Stability against breakup of charges (+3, −2, +3, −2, −2) of masses (10, 3, 1, 1, 1) in a plane

Five point charges move in a continuous plane, with H = Σ pᵢ²/2mᵢ + Σᵢ<ⱼ qᵢqⱼ/rᵢⱼ and ħ = 1. Particles 1 to 5 have charges +3, −2, +3, −2, −2 and masses 10, 3, 1, 1, 1. E is the bottom of the spectrum, at zero total momentum, with identical particles symmetric in space. Labels such as 12 name groups of particles. Is there a bound state, and by how much?

All bounds are rounded outwards (lower ones down, upper ones up). Percentages come from the printed numbers and, except the first trial function's, are rounded down.

By the HVZ theorem the continuum starts at the lowest breakup into two fragments. A trial energy proves binding only against lower bounds on those. A fragment with no attraction counts as 0, and a pair with attraction −g/r and ν = 1/mᵢ + 1/mⱼ has −2g²/ν. Triples are bounded below by a verified local energy (Barta) or by their pairs, and quadruples by a splitting into triples. Upper bounds come from Gaussians or from their own breakups. Rounded outwards:
12: g = 6, ν = 13/30, energy [−166.154, −166.153]
14, 15: g = 6, ν = 1.1, energy [−65.455, −65.454]
23: g = 6, ν = 4/3, energy −54
34, 35: g = 6, ν = 2, energy −36
123: [−166.393, −166.153], not shown to be below its pair 12
124, 125: [−177.341, −176.557], at least 6.2% below its pair 12
134, 135: [−65.558, −65.454], not shown to be below its pair 14
145: [−88.364, −87.993], at least 34% below its pair 14
234, 235: [−64.070, −63.777], at least 18% below its pair 23
345: [−49.163, −48.904], at least 35% below its pair 34
1234, 1235: [−209.416, −202.153]
1245: [−180.921, −176.557]
1345: [−125.175, −108.985]
2345: [−69.237, −63.777]

The breakups, up to symmetry, are:
fragments | their charges | energy
345 + 12 | −1, +1 | [−215.317, −215.057]
124 + 35 | −1, +1 | [−213.341, −212.557]
1234 + 5 | +2, −2 | [−209.416, −202.153]
1245 + 3 | −3, +3 | [−180.921, −176.557]
123 + 45 | +4, −4 | [−166.393, −166.153]
145 + 23 | −1, +1 | [−142.364, −141.993]
234 + 15 | −1, +1 | [−129.525, −129.231]
1345 + 2 | +2, −2 | [−125.175, −108.985]
134 + 25 | +4, −4 | [−65.558, −65.454]
2345 + 1 | −3, +3 | [−69.237, −63.777]
245 + 13 | −6, +6 | 0
The lowest is 345 + 12. If the lowest breakup has oppositely charged fragments, their 1/r tail binds them. Here every breakup is of that type. So the system is bound whatever a trial function gives.

A first trial function is exp(−Σ aᵢⱼrᵢⱼ²), with a₁₂ = 300, a₁₄ = a₁₅ = 1.9, a₂₃ = 0.36, a₃₄ = a₃₅ = 7.8 and the rest zero. Its kinetic energy is Σaν ≈ (300 × 13/30 + 2 × 1.9 × 1.1 + 0.36 × 4/3 + 2 × 7.8 × 2) ≈ 165.9. Each ⟨1/r⟩ is √(2π/Ω), where Ω is the pair's resistance in a network of conductances aᵢⱼ: Ω₁₂ = 0.003330, Ω₁₃ = 0.2928, Ω₁₄ = Ω₁₅ = 0.2924, Ω₂₃ = 0.2954, Ω₂₄ = Ω₂₅ = 0.2952, Ω₃₄ = Ω₃₅ = 0.1143, Ω₄₅ = 0.2062. The potential energy is −6 × 43.44 + 9 × 4.632 − 12 × 4.636 − 6 × 4.612 + 8 × 4.614 − 12 × 7.414 + 4 × 5.520 ≈ −332.2. The total, about −166.3, is 23% short of −215.317.

Sums of such Gaussians, symmetrized and with every aᵢⱼ locally optimized as a random search adds terms, under a growing cap on their widths, give in ball arithmetic the upper bounds U. Margins are relative, and rounded down.
Gaussians | U | margin below −215.317 | below −215.057 (no proof) | seconds
1 | −172.6 | −19.9% | −19.8% | 0.03
4 | −211.9 | −1.59% | −1.47% | 0.2
12 | −220.6 | 2.45% | 2.57% | 0.8
35 | −224.802 | 4.40% | 4.53% | 2.4
100 | −225.743 | 4.84% | 4.96% | 7.7
300 | −225.920 | 4.92% | 5.05% | 31

U first passes −215.317 with 12 Gaussians. The system is bound, by at least 10.6. A separate splitting of H into triples gives E ≥ −277.65, so the binding energy is at most 62.6.

In the last trial state (⟨1/r⟩ is rounded so as to raise the energy, and ⟨r⟩ is uncertified):
pairs | qᵢqⱼ | ⟨1/r⟩ | ⟨r⟩ | ⟨r⟩ of the pair alone
12 | −6 | 53.081 | 0.0387 | 0.0361
13 | +9 | 6.6974 | 0.229 | –
14, 15 | −6 | 9.7923 | 0.208 | 0.0917
23 | −6 | 7.4332 | 0.229 | 0.111
24, 25 | +4 | 8.4808 | 0.212 | –
34, 35 | −6 | 10.292 | 0.197 | 0.167
45 | +4 | 6.0354 | 0.262 | –